Error bounds on the dipole moment μ_z of thiophenol

Thiophenol, C₆H₆S, has the SMILES Sc1ccccc1, whose order numbers its heavy atoms. It is held planar, with these (y, z) in Å: S1 (−0.11, 2.84), C2 (−0.06, 1.10), C3 (−1.28, 0.41), C4 (−1.31, −0.98), C5 (−0.13, −1.71), C6 (1.09, −1.03), C7 (1.12, 0.36), H on S1 (1.21, 3.04). The other hydrogens lie on the outer bisectors, with C–H = 1.09 Å. Ĥ is the Coulomb Hamiltonian of 8 π electrons (50 more are frozen) in 7 orbitals: π₁² π₂² π₃² π₄² of Hartree–Fock (RHF) in cc-pVDZ, and the 3 virtual π combinations closest to the STO-3G space. Its rounded integrals define a finite-basis problem, not the continuum one. Energies are in mEh, with totals counted from E(RHF) = −628.248 Eh. The Fock levels are π₁ −523 (24% on C2), π₂ −417 (52% on S1), π₃ −344 (27% on C7), π₄ −303 (35% on S1), π₅ 233, π₆ 237 (33% on C4) and π₇ 461. Percentages are uncertified weights of orbitals on atoms and, below, of vectors in excitations i → a of the RHF determinant (only the largest are listed).

ψ is the lowest of 490 ¹A′ states (in Cs), and A is the dipole moment μ_z, Σqz over all charges q, about the centre of nuclear charge (in D). Operators are projected on these states. Enclose ⟨A⟩ in ψ from the means E, a and standard deviations σ, Δ of Ĥ, A in trial states φ: the normalized Møller–Plesset wavefunctions through a given order. A sharp floor under the second level may be used. Bounds are rounded outwards. Widths are taken from the printed bounds; other table entries, intermediate steps and diagnostics use unrounded values.

As an exception, ratios quoted in the text come from the printed numbers. Bounds on sin θ are rounded up, and the worst-case cos θ down.

The one-electron matrix of A has the rounded eigenvalues −10.9, −2.53, 0.78, 1.03, 7.47, 7.73, 11, and the frozen electrons add −5.29. Filling the unrounded ones from either end with 4 pairs gives A₋ = −28.6 ≤ A ≤ A₊ = 49.2. Shell by shell, RHF gives −5.295 (frozen electrons) + 2×1.727 (π₁) − 2×2.463 (π₂) + 2×4.114 (π₃) − 2×1.163 (π₄) ≈ −0.86. The determinant's Δ² = 2×2.92² (π₄ → π₅) + 2×2.55² (π₄ → π₆) + 2×2.46² (π₃ → π₆) + 2×2.21² (π₃ → π₅) + … ≈ 7.26², and its σ² = 226² is 12% π₃ π₄ → π₅ π₆, 9.2% π₃² → π₆² and 7.3% π₁ π₃ → π₆ π₇. The second ¹A′ level (26% π₄ → π₆), rounded down, is β = 177. A verified Cholesky factorization of Ĥ − β plus a rank-one term proves that only ψ lies below it (this step needs the whole matrix, and is not timed below).

Write ψ = φ cos θ + χ sin θ, with χ ⊥ φ. Any admixture of levels above β adds to the spread of φ's energy, so (Temple, Eckart) tan θ ≤ σ/(β − E), which for order 1 is 98.03/(177 + 51.0): at worst, sin θ = 0.396 and cos θ = 0.9182. If B ⪰ 0 has mean b in φ, Cauchy–Schwarz gives ⟨B⟩ ≥ ⟨ψ|B|φ⟩²/b ≥ (b cos θ − Δ sin θ)²/b for a positive bracket (Weinhold). Here a = −0.86 and Δ = 6.529. For B = A + 28.6 the bracket is 27.74×0.9182 − 6.529×0.396 = 22.89, so ⟨A⟩ ≥ −28.6 + 22.89²/27.74 ≈ −10. For B = 49.2 − A the bracket is 50.06×0.9182 − 6.529×0.396 = 43.38, so ⟨A⟩ ≤ 49.2 − 43.38²/50.06 ≈ 12.

The same steps for each trial state, with the milliseconds taken to find it, give:
φ | dimension | ms | E | σ | a | Δ | sin θ ≤ | lower | upper
RHF | 1 | <0.1 | 0.0 | 226 | −0.86 | 7.26 | 0.787 | −24.0 | 36.6
order 1 | 91 | 0.4 | −51.0 | 98.0 | −0.86 | 6.53 | 0.396 | −9.7 | 11.6
order 2 | 420 | 0.6 | −61.0 | 54.5 | −0.87 | 6.31 | 0.224 | −5.0 | 4.4
order 3 | 490 | 0.8 | −64.1 | 31.4 | −0.88 | 6.19 | 0.130 | −3.0 | 1.6
order 4 | 490 | 1 | −65.0 | 17.7 | −0.89 | 6.12 | 0.0729 | −2.0 | 0.3
order 6 | 490 | 1 | −65.4 | 5.17 | −0.90 | 6.05 | 0.0214 | −1.18 | −0.62
order 8 | 490 | 2 | −65.4 | 1.30 | −0.91 | 6.03 | 0.00536 | −0.98 | −0.84

Every interval contains the RHF value, −0.865, so the direction of the correlation shift is not decided. ⟨A⟩ is negative, as order 6 is the first to prove. The width at order 8 is 3.1 times 0.0459, the distance from RHF's −0.8645 to the uncertified true −0.9104.

Diagonalization (uncertified) gives E₀ = −65.44 and ⟨A⟩ = −0.910, and locates the slack. For some of the trial states, the table compares the bound on sin θ that an exact E₀ would allow with the true value, and then shows what the error χ is made of and how much it changes ⟨A⟩:
φ | E − E₀ | Eckart's √((E − E₀)/(β − E₀)) | true sin θ | χ | unsigned cosine of χ and (A − a)φ | linear term, sin 2θ ⟨χ, Aφ⟩ | ⟨A⟩ − a
order 1 | 14 | 0.25 | 0.15 | 86% doubles | 0.020 | −0.039 | −0.046
order 2 | 4.4 | 0.14 | 0.086 | 79% doubles | 0.038 | −0.041 | −0.043
order 3 | 1.4 | 0.076 | 0.047 | 73% doubles | 0.053 | −0.031 | −0.031
order 4 | 0.40 | 0.041 | 0.025 | 67% doubles | 0.068 | −0.021 | −0.021
order 6 | 0.028 | 0.011 | 0.0061 | 53% doubles | 0.093 | −0.0069 | −0.0069

At order 2, the bound on sin θ is 2.6 times the truth: it allows for an error only 242 above E₀, while the root-mean-square excitation is 639. For order 2, (A − a)φ is 93% singles and χ mainly doubles, and taking the two as parallel overstates the linear term 26-fold.

With order 8's sin θ ≤ 0.00536, other observables are bounded too:
observable | range | RHF | a | Δ | lower | upper
quadrupole moment Θ_xx, ½Σq(3x² − r²) over all charges q, about the centre of nuclear charge (in ea₀²) | [−24.4, 14.7] | −7.608 | −7.395 | 3.98 | −7.439 | −7.351
occupation of π₅, the number of electrons in that orbital | [0, 2] | 0 | 0.0764 | 0.334 | 0.0728 | 0.0800

Varying S1–C2 (moving its two sides rigidly), with new orbitals, order 8 gives:
S1–C2 | β − E | σ | sin θ ≤ | range | a | Δ | lower | upper
1.50 Å | 240 | 1.28 | 0.00536 | [−28.9, 46.6] | −0.37 | 6.48 | −0.45 | −0.30
1.74 Å | 242 | 1.30 | 0.00536 | [−28.6, 49.2] | −0.91 | 6.03 | −0.98 | −0.84
1.90 Å | 243 | 1.31 | 0.00539 | [−28.6, 50.7] | −1.20 | 5.82 | −1.27 | −1.13
2.10 Å | 244 | 1.32 | 0.00543 | [−28.7, 52.5] | −1.59 | 5.64 | −1.66 | −1.52

So ⟨A⟩ falls at each step from 1.50 Å to 2.10 Å.